Bounds on the width of the lowest band of a planar rotor in the potential −6 cos φ − 3 cos 6φ

A planar rotor has H = (n − g)² + V in units of its rotational constant, with V = −6 cos φ − 3 cos 6φ and n = −i d/dφ on functions of period 2π. A flux of g quanta threads its ring. Bound the width of the lowest band, Δ, which is the ground energy at g = ½ minus that at g = 0.

Bounds, including derived ones, are rounded outwards (lower ones down, upper ones up). The relative width of Δ's interval comes from the printed numbers.

Gauging g away makes ψ periodic at g = 0 and antiperiodic at g = ½. Let E₀ be the lowest periodic level, and E₊ and E₋ the lowest even and odd antiperiodic ones, so that Δ = min(E₊, E₋) − E₀. In z = cos φ, V = −96z⁶ + 144z⁴ − 54z² − 6z + 3. Each of these states has the sign of a known function G, so μₜ = ∫zᵗ Gψ dφ are moments of a positive measure (Handy and Bessis). Write (H − E)Gh = GR, with primes for d/dz. Then ∫GRψ = 0 for h = zᵗ is their recursion, and their Hankel minors are nonnegative.
For E₀, with G = 1 and μ₀ = 1:
  R = (z² − 1)h″ + zh′ + (−96z⁶ + 144z⁴ − 54z² − 6z + 3 − E)h
  −96μₜ₊₆ + 144μₜ₊₄ − 54μₜ₊₂ − 6μₜ₊₁ + [(t² + 3) − E]μₜ − t(t − 1)μₜ₋₂ = 0
  μ₆ = (3 − E − 6μ₁ − 54μ₂ + 144μ₄)/96
  μ₇ = (4μ₁ − Eμ₁ − 6μ₂ − 54μ₃ + 144μ₅)/96
  μ₈ = (5 − 3E − 18μ₁ − 148μ₂ − 2Eμ₂ − 12μ₃ + 324μ₄)/192
  μ₄μ₆ − μ₅² = (3μ₄ − Eμ₄ − 6μ₁μ₄ − 54μ₂μ₄ + 144μ₄² − 96μ₅²)/96 ≥ 0
For E₊, with G = cos(φ/2) and μ₀ = 1:
  R = (z² − 1)h″ + (2z − 1)h′ + (−96z⁶ + 144z⁴ − 54z² − 6z + 3.25 − E)h
  −96μₜ₊₆ + 144μₜ₊₄ − 54μₜ₊₂ − 6μₜ₊₁ + [0.25(4t² + 4t + 13) − E]μₜ − tμₜ₋₁ − t(t − 1)μₜ₋₂ = 0
  μ₆ = (13 − 4E − 24μ₁ − 216μ₂ + 576μ₄)/384
  μ₇ = (−4 + 21μ₁ − 4Eμ₁ − 24μ₂ − 216μ₃ + 576μ₅)/384
  μ₈ = (23 − 12E − 88μ₁ − 574μ₂ − 8Eμ₂ − 48μ₃ + 1296μ₄)/768
  μ₄μ₆ − μ₅² = (13μ₄ − 4Eμ₄ − 24μ₁μ₄ − 216μ₂μ₄ + 576μ₄² − 384μ₅²)/384 ≥ 0
For E₋, with G = sin(φ/2) and μ₀ = 1:
  R = (z² − 1)h″ + (2z + 1)h′ + (−96z⁶ + 144z⁴ − 54z² − 6z + 3.25 − E)h
  −96μₜ₊₆ + 144μₜ₊₄ − 54μₜ₊₂ − 6μₜ₊₁ + [0.25(4t² + 4t + 13) − E]μₜ + tμₜ₋₁ − t(t − 1)μₜ₋₂ = 0
  μ₆ = (13 − 4E − 24μ₁ − 216μ₂ + 576μ₄)/384
  μ₇ = (4 + 21μ₁ − 4Eμ₁ − 24μ₂ − 216μ₃ + 576μ₅)/384
  μ₈ = (23 − 12E − 56μ₁ − 574μ₂ − 8Eμ₂ − 48μ₃ + 1296μ₄)/768
  μ₄μ₆ − μ₅² = (13μ₄ − 4Eμ₄ − 24μ₁μ₄ − 216μ₂μ₄ + 576μ₄² − 384μ₅²)/384 ≥ 0

An h with R > 0 contradicts this, and so excludes E. For G = 1 and E = −4.2,
  h = −z⁸ − 3z⁷ + z⁶ + 3.5z⁵ + 0.2z⁴ − 1.2z³ − 0.9z² − 0.96z − 0.22
  h′ = −8z⁷ − 21z⁶ + 6z⁵ + 17.5z⁴ + 0.8z³ − 3.6z² − 1.8z − 0.96
  h″ = −56z⁶ − 126z⁵ + 30z⁴ + 70z³ + 2.4z² − 7.2z − 1.8
  R = 96z¹⁴ + 288z¹³ − 240z¹² − 768z¹¹ + 178.8z¹⁰ + 787.2z⁹ + 8z⁸ − 444.24z⁷ − 41.08z⁶ + 164.06z⁵ − 1.24z⁴ − 32.2z³ + 5.16z² + 0.648z + 0.216
R is positive for −1 < z < 1, with minimum 0.018 at z ≈ 0.952. Here h changes sign at z ≈ −0.279. Kept only where h < 0, so that hR < 0, the test function is a trial state of energy below E, so E₀ < −4.2.
For G = cos(φ/2) and E = −5.2,
  h = z⁶ − 1.4z⁴ + 0.8z² − 0.1z + 0.22
  h′ = 6z⁵ − 5.6z³ + 1.6z − 0.1
  h″ = 30z⁴ − 16.8z² + 1.6
  R = −96z¹² + 278.4z¹⁰ − 332.4z⁸ + 3.6z⁷ + 220.13z⁶ − 12z⁵ − 81.35z⁴ + 6.2z³ + 17.08z² − 3.965z + 0.359
R is positive for −1 < z < 1, with minimum 0.025 at z ≈ 0.784. As h > 0 too, the local energy E + R/h exceeds E, and E₊ > −5.2 (Barta).
The table has the best bounds found as more moments are used, each with an exactly checked h. Diagonalization guides the search for E.

moments up to | E₀ | E₊ | E₋ | Δ | seconds
z⁶ | [−9.1, 8.3] | [−8.8, 8.6] | [−8.8, 8.6] | ≤ 17.7 | 0.1
z⁸ | [−7.5, −1.2] | [−7.5, −1.2] | [−4.5, 3.3] | ≤ 6.3 | 0.2
z¹⁰ | [−7.1, −1.4] | [−6.3, −1.6] | [−4.1, 1.0] | ≤ 5.5 | 0.2
z¹² | [−5.2, −2.9] | [−4.96, −3.6] | [−2.5, 0.4] | ≤ 1.6 | 0.2
z¹⁶ | [−4.59, −4.38] | [−4.57, −4.40] | [−1.28, −1.15] | ≤ 0.19 | 0.3
z²⁰ | [−4.4902, −4.4848] | [−4.4895, −4.4854] | [−1.2102, −1.2072] | ≤ 0.0048 | 0.4
z²⁴ | [−4.48769, −4.48734] | [−4.48757, −4.48738] | [−1.20903, −1.20849] | ≤ 0.00031 | 0.5
z²⁸ | [−4.4875170, −4.4875074] | [−4.4874822, −4.4874758] | [−1.2087419, −1.2087375] | [0.0000252, 0.0000412] | 0.8
z³² | [−4.487512257, −4.487512161] | [−4.487479096, −4.487479033] | [−1.208739665, −1.208739624] | [0.000033065, 0.000033224] | 1
z⁴⁰ | [−4.4875122088, −4.4875122087] | [−4.4874790650, −4.4874790647] | [−1.2087396450, −1.2087396449] | [0.0000331437, 0.0000331441] | 2

The last interval for Δ has a width of 1.2×10⁻⁵ times its midpoint. At g = ½ the ground state is even about φ = 0 in this gauge, and the first excitation energy lies in [3.2787394197, 3.2787394201].

The same method gives Δ as the moment of inertia is scaled, with V and the unit of energy kept. The factors 2 and 3 were not tried, as diagonalization gives too small a Δ there.

factor | Δ
0.5 | [0.0024134, 0.0024162]
1 | [0.0000331437, 0.0000331441]